Spin conditions in density-matrix bounds: NbCH₂⁺, (6e, 7o)

The model geometry, chosen for the triplet, is planar Cs, with these bond lengths in Å: Nb–C 1.83; C–H1 1.18; C–H2 1.11. Angles: H1–C–H2 113°, H1–C–Nb 79°. H is the Coulomb Hamiltonian of 6 electrons in the 7 natural orbitals of a CASSCF/def2-SVP (core potential on Nb) solution, averaged equally over ³A″ and ¹A′, with 7 inner orbitals (6 a′, 1 a″) kept full. This finite model is defined by its integrals in double precision, and its lower bounds say nothing about the continuum.

Orbitals (Cs labels; main atomic weights; outer means beyond the valence shells):
1 (a′): σ(Nb–C); C 2p 43%, Nb 4d 37%
2 (a″): π(Nb–C); Nb 4d 52%, C 2p 47%
3 (a″): Nb 4d
4 (a′): on Nb; Nb 4d 68%, Nb 5s 23%
5 (a″): π*(Nb–C); C 2p 51%, Nb 4d 47%
6 (a′): σ*(Nb–C); Nb 4d 47%, C 2p 24%
7 (a′): partly outer

The determinant Φ with occupations |2211000⟩ and unpaired spins up lies at −95.0031 hartree. E is H's lowest triplet eigenvalue, in millihartree (mEh) from there, and −E will be called the correlation energy. How much does each way of imposing the spin tighten the lower bound, and can the bounds order the triplet and the singlet of this H?

Energy bounds are rounded outwards (lower ones down, upper ones up). The gaps and percentages that follow come from the printed numbers.

⟨H⟩ is linear in the one- and two-electron density matrices (the moments), so its minimum under conditions that every state obeys is a lower bound, here certified in interval arithmetic. The minimizing moments are called the optimum. With annihilators a, occupations n = a†a and their total N, ⟨B†B⟩ ≥ 0 for any linear combination B of monomials aa (D), a†a† (Q) or a†a (G). For aaa (T1) or a†aa (T2), the three-electron terms cancel in ⟨B†B + BB†⟩ ≥ 0. T2′ is ⟨B†B + CC†⟩ ≥ 0, where C is of type a†aa and B adds single annihilators to it.

Full CI (300 ³A″ functions) gives a state Ψ with the leading weights |2211000⟩ 0.908, |2011200⟩ 0.035, |1111110⟩ 0.021, |2111100⟩ 0.010, |0211020⟩ 0.0099, |1210011⟩ 0.0018 and occupations 1.943, 1.887, 1.001, 0.997, 0.113, 0.052, 0.007. Ψ proves E ≤ −86.336 and is numerically exact, so a lower bound's gap to that is its own slack. The lowest singlet (¹A′, led by |2220000⟩ 0.561, |2202000⟩ 0.359) is at most −50.885, the lowest quintet (⁵A″, led by |2111100⟩ 0.957, |1211010⟩ 0.016) is at most 58.7 and the lowest septet (⁷A″, led by |1111110⟩ 0.916, |1111101⟩ 0.078) is at most 336.3.

With only ⟨X(N − 6)⟩ = 0, for X = 1 or a†a, every spin is admitted. ⟨X(S_z − 1)⟩ = 0 admits every S ≥ 1. ⟨S²⟩ = 2 on spin-averaged moments admits mixtures, such as 2/3 singlet and 1/3 quintet (2/3×0 + 1/3×6 = 2). Those trial states give 2/3×(−50.885) + 1/3×58.7 ≈ −14.4, which is above E, so this mixture does no harm. One can also fix ⟨S²⟩ together with any S_z of the triplet. In the top component, S_z = 1, which is Ψ's and has 4 ↑ and 2 ↓ electrons, ⟨S₋S₊⟩ = 2 − 1×2 = 0, so ⟨XS₊⟩ = 0 as well.

Lower bounds on E, with gaps over the correlation energy (– was not run):
imposed | moments | DQG | DQG+T1 | DQG+T1+T2′ | seconds | ⟨S²⟩ at DQG
no spin | 353 | −97.85 (13%) | −92.78 (7.5%) | −87.594 (1.5%) | 0.1/0.3/1.9 | 1.96
S², averaged | 353 | −97.79 (13%) | −91.58 (6.1%) | −87.573 (1.4%) | 0.1/0.3/1.8 | 2.00
S_z = 1 alone | 903 | −91.39 (5.9%) | −89.25 (3.4%) | – | 0.6/1.3 | 2.01
S², S_z = 0 | 903 | −97.16 (13%) | −91.22 (5.7%) | – | 0.7/1.5 | 2.00
S², S_z = 1, S₊ | 903 | −91.26 (5.7%) | −89.21 (3.3%) | −86.947 (0.71%) | 0.5/1.4/8.2 | 2.00

The top component closes 57% of the averaged DQG gap.

With S_z = 1 alone, the DQG optimum breaks ⟨XS₊⟩ = 0 for X = a†₄↓a₄↑.
term of XS₊ | Ψ | that optimum
a†₁↑a†₄↓a₄↑a₁↓ | −0.001 | 0.000
a†₂↑a†₄↓a₄↑a₂↓ | −0.002 | −0.001
a†₃↑a†₄↓a₄↑a₃↓ | 0.003 | 0.005
n₄↓ − n₄↑n₄↓ | 0.002 | 0.005
a†₄↓a†₅↑a₅↓a₄↑ | −0.002 | −0.002
a†₄↓a†₆↑a₆↓a₄↑ | 0.000 | −0.001
a†₄↓a†₇↑a₇↓a₄↑ | 0.000 | 0.000
sum | 0.000 | 0.006

Even in the top component, the DQG optimum violates T1, for example on orbitals 1 [σ(Nb–C)], 2 [π(Nb–C)], 5 [π*(Nb–C)] and 6 [σ*(Nb–C)]. Take B₁ = a₆↓a₂↑a₁↑ and B₂ = a₅↑a₂↓a₂↑ (braces are anticommutators).
rounded mean of | Ψ | DQG
{B₁†, B₁} = n₁↑n₂↑n₆↓ + (1−n₁↑)(1−n₂↑)(1−n₆↓) = 1 − n₁↑ − n₂↑ − n₆↓ + n₁↑n₂↑ + n₁↑n₆↓ + n₂↑n₆↓ | 0.0069 | 0.0063
{B₂†, B₂} = n₂↑n₂↓n₅↑ + (1−n₂↑)(1−n₂↓)(1−n₅↑) | 0.0014 | −0.0005
{B₁†, B₂} = −[n₂↑ + (1−n₂↑)]a†₁↑a†₆↓a₅↑a₂↓ = −a†₁↑a†₆↓a₅↑a₂↓ | −0.0022 | −0.0037
The last column's −0.0005 for B₂ is already impossible, and the cross term makes it worse. For B = B₁ + 2B₂, ⟨B†B + BB†⟩ = 0.0063 − 4×0.0005 − 4×0.0037 = −0.0105, against 0.0037 in Ψ. Alone, this 2×2 block gives E ≥ −91.23, closing 0.6% of the gap.

There too, the DQG optimum violates T2, for example on orbitals 1 [σ(Nb–C)], 2 [π(Nb–C)], 5 [π*(Nb–C)] and 6 [σ*(Nb–C)]. Take B₁ = a†₆↓a₆↑a₅↑ and B₂ = a†₂↓a₆↑a₁↑.
rounded mean of | Ψ | DQG
{B₁†, B₁} = n₅↑n₆↑(1−n₆↓) + (1−n₅↑)(1−n₆↑)n₆↓ = n₆↓ + n₅↑n₆↑ − n₅↑n₆↓ − n₆↑n₆↓ | 0.0068 | 0.0057
{B₂†, B₂} = n₁↑(1−n₂↓)n₆↑ + (1−n₁↑)n₂↓(1−n₆↑) | 0.0027 | −0.0005
{B₁†, B₂} = [n₆↑ + (1−n₆↑)]a†₂↓a†₅↑a₆↓a₁↑ = a†₂↓a†₅↑a₆↓a₁↑ | 0.0022 | 0.0037
The last column's −0.0005 for B₂ is already impossible, and the cross term makes it worse. For B = B₁ − 2B₂, ⟨B†B + BB†⟩ = 0.0057 − 4×0.0005 − 4×0.0037 = −0.0111, against 0.0088 in Ψ. Alone, this 2×2 block gives E ≥ −91.23, closing 0.6% of the gap.

With averaged moments, the DQG optimum violates T1, for example on orbitals 3 [Nb 4d] and 6 [σ*(Nb–C)]. For B = a₆↑a₃↓a₃↑, {B†, B} = n₃↑n₃↓n₆↑ + (1−n₃↑)(1−n₃↓)(1−n₆↑) = 1 − n₃↑ − n₃↓ − n₆↑ + n₃↑n₃↓ + n₃↑n₆↑ + n₃↓n₆↑ has the mean 0.001 in the averaged Ψ, but −0.007 in that optimum.

The singlet is bounded with averaged moments and ⟨S²⟩ = 0. With the top component's bounds and the two trial energies, that encloses its height above the triplet.
conditions | singlet ≥ | at least | at most
DQG | −61.80 | −61.80 − (−86.336) = 24.536 | −50.885 − (−91.26) = 40.375
DQG+T1 | −56.94 | −56.94 − (−86.336) = 29.396 | −50.885 − (−89.21) = 38.325
DQG+T1+T2′ | −52.056 | −52.056 − (−86.336) = 34.280 | −50.885 − (−86.947) = 36.062
DQG proves that the triplet is the lower of the two in these orbitals, and the last rung pins the splitting to a width of 1.782, or 5.0% of the trial energies' difference.